Free energy of a four-state model with exclusions on the square lattice

Each site of the infinite square lattice is in one of the states a, b, c, d. Nearest neighbours must form one of the pairs aa, ab, ac, bd, in either order. The states have activities (1, 2, 2, 1). Bound κ = lim Z^(1/N), where Z sums these weights on a rectangle of N sites with free boundaries. The free energy per site is −kT ln κ.

Bounds are rounded outwards (lower ones down, upper ones up), and the gaps between them come from the printed numbers.

Let λₙ and μₙ be the growth factors of Z per row on an open strip and on a cylinder, with rows of n sites. Building Z column by column instead uses a matrix S that is symmetric, because the weights are mirror symmetric. Rayleigh's principle for S, with half of a strip as trial vector, gives κ^(n−m) ≥ λₙ/λₘ for odd m < n, and tr Sⁿ gives κⁿ ≤ μₙ for even n (Calkin–Wilf).

Each growth factor is the top eigenvalue of a transfer matrix T. Rows equivalent under spatial symmetry form one class. Entry (i, j) sums the weights of all rows of class j that can follow one of class i. Rows that are forbidden, or that nothing can follow, are left out.

Strip of 1, on a, b, c, d: T = [1 2 2 0; 1 0 0 1; 1 0 0 0; 0 2 0 0] has the characteristic factor x² − 2x − 2, so λ₁ = 1 + √3 ≈ 2.7321.
Strip of 2, on aa, ab, ac, bd: T = [1 4 4 0; 1 2 2 2; 1 2 2 0; 0 2 0 2] has the characteristic factor x⁴ − 7x³ + 2x² + 20x + 8, so λ₂ ≈ 6.0992. Closing it changes nothing, so μ₂ = λ₂.
Strip of 3, on aaa, aab, aac, aba, abd, aca, bab, bac, bdb, cac, dbd: T = [1 4 4 2 0 2 4 8 0 4 0; 1 2 2 2 2 2 0 0 0 0 0; 1 2 2 2 0 2 0 0 0 0 0; 1 4 4 0 0 0 4 8 4 4 0; 0 2 0 0 0 0 4 4 4 0 0; 1 4 4 0 0 0 4 8 0 4 0; 1 0 0 2 4 2 0 0 0 0 2; 1 0 0 2 2 2 0 0 0 0 0; 0 0 0 2 4 0 0 0 0 0 2; 1 0 0 2 0 2 0 0 0 0 0; 0 0 0 0 0 0 4 0 4 0 0] maps (50, 25, 22, 42, 19, 38, 22, 18, 13, 15, 10) to (690, 342, 304, 582, 262, 530, 306, 248, 180, 210, 140), so 342/25 ≤ λ₃ ≤ 140/10. Numerically, λ₃ ≈ 13.836.
Cylinder of 3, on aaa, aab, aac: T = [1 6 6; 1 4 4; 1 4 4] has the characteristic factor x² − 9x − 4, so μ₃ = (9 + √97)/2 ≈ 9.4244.
Strip of 4, on aaaa, aaab, aaac, aaba, aabd, aaca, abab, abac, abdb, acab, acac, baab, baac, babd, bdbd, caac, cabd: T = [1 4 4 4 0 4 8 8 0 8 8 4 8 0 0 4 0; 1 2 2 4 2 4 4 4 0 4 4 0 0 4 0 0 4; 1 2 2 4 0 4 4 4 0 4 4 0 0 0 0 0 0; 1 4 4 2 0 2 4 4 4 4 4 4 8 0 0 4 0; 0 2 0 0 0 0 4 0 4 4 0 4 4 0 0 0 0; 1 4 4 2 0 2 4 4 0 4 4 4 8 0 0 4 0; 1 2 2 2 2 2 4 4 4 4 4 0 0 4 4 0 4; 1 2 2 2 0 2 4 4 4 4 4 0 0 0 0 0 0; 0 0 0 2 2 0 4 4 4 0 0 0 0 4 4 0 4; 1 2 2 2 2 2 4 4 0 4 4 0 0 4 0 0 4; 1 2 2 2 0 2 4 4 0 4 4 0 0 0 0 0 0; 1 0 0 4 4 4 0 0 0 0 0 0 0 0 0 0 0; 1 0 0 4 2 4 0 0 0 0 0 0 0 0 0 0 0; 0 2 0 0 0 0 4 0 4 4 0 0 0 4 4 0 0; 0 0 0 0 0 0 4 0 4 0 0 0 0 4 4 0 0; 1 0 0 4 0 4 0 0 0 0 0 0 0 0 0 0 0; 0 2 0 0 0 0 4 0 4 4 0 0 0 0 0 0 0] maps (45, 28, 25, 31, 13, 29, 27, 23, 15, 24, 21, 11, 10, 13, 8, 9, 10) to (1417, 889, 771, 977, 404, 917, 861, 711, 472, 769, 651, 337, 311, 404, 252, 285, 320), so 337/11 ≤ λ₄ ≤ 769/24. Numerically, λ₄ ≈ 31.478.
Cylinder of 4, on aaaa, aaab, aaac, abab, abac, abdb, acac, bdbd: T = [1 8 8 8 16 0 8 0; 1 6 6 4 8 4 4 0; 1 6 6 4 8 0 4 0; 1 4 4 4 8 8 4 4; 1 4 4 4 8 4 4 0; 0 2 0 4 4 8 0 4; 1 4 4 4 8 0 4 0; 0 0 0 4 0 8 0 4] maps (25, 16, 15, 16, 14, 8, 13, 5) to (729, 471, 439, 461, 409, 236, 377, 148), so 461/16 ≤ μ₄ ≤ 148/5. Numerically, μ₄ ≈ 29.198.

Each eigenvalue lies between a Rayleigh quotient and the largest ratio (Tv)ᵢ/vᵢ of a positive vector (Collatz–Wielandt), and what follows uses those enclosures unrounded, or the exact values. The table takes the best m, and gives the least gap so far in ln κ over the estimated entropy, Δ ≈ 0.56 per site. The time at n = 5 includes finding μ₅.
n | m | κ ≥ | κ ≤ | gap/Δ | time
2 | 1 | 2.2324 | 2.4697 | 18% | <0.01 s
3 | 1 | 2.2504 | – | 17% | <0.01 s
4 | 3 | 2.2750 | 2.3246 | 3.9% | <0.01 s
5 | 3 | 2.2768 | – | 3.7% | 0.02 s
6 | 5 | 2.2806 | 2.3029 | 1.7% | 0.04 s
7 | 5 | 2.2813 | – | 1.7% | 0.05 s
8 | 7 | 2.2830 | 2.2962 | 1.0% | 1 s
9 | 7 | 2.2834 | – | 1.0% | 2 s

Parity matters here: μ₃^(1/3) = 2.112 is below κ. The trial vector may also weight the states a, b, c, d along each side of the strip: (9, 9, 8, 5) lifts √(λ₃/λ₁) from 2.2504 to 2.2632, and (2, 38, 50, 1) lifts √(λ₅/λ₃) from 2.2768 to 2.2846.

Altogether 2.2846 ≤ κ ≤ 2.2962, so 0.8261 ≤ ln κ ≤ 0.8313. With all weights raised to the powers 1 ∓ 0.2, μ₈ gives κ ≤ 2.1752 and κ ≤ 2.4304. As ln κ is convex in that power, chords to κ ≥ 2.2846 bound its slope, the mean log weight per site: 0.245 ≤ ⟨ln w⟩ ≤ 0.310. So the entropy has 0.516 ≤ ln κ − ⟨ln w⟩ ≤ 0.587.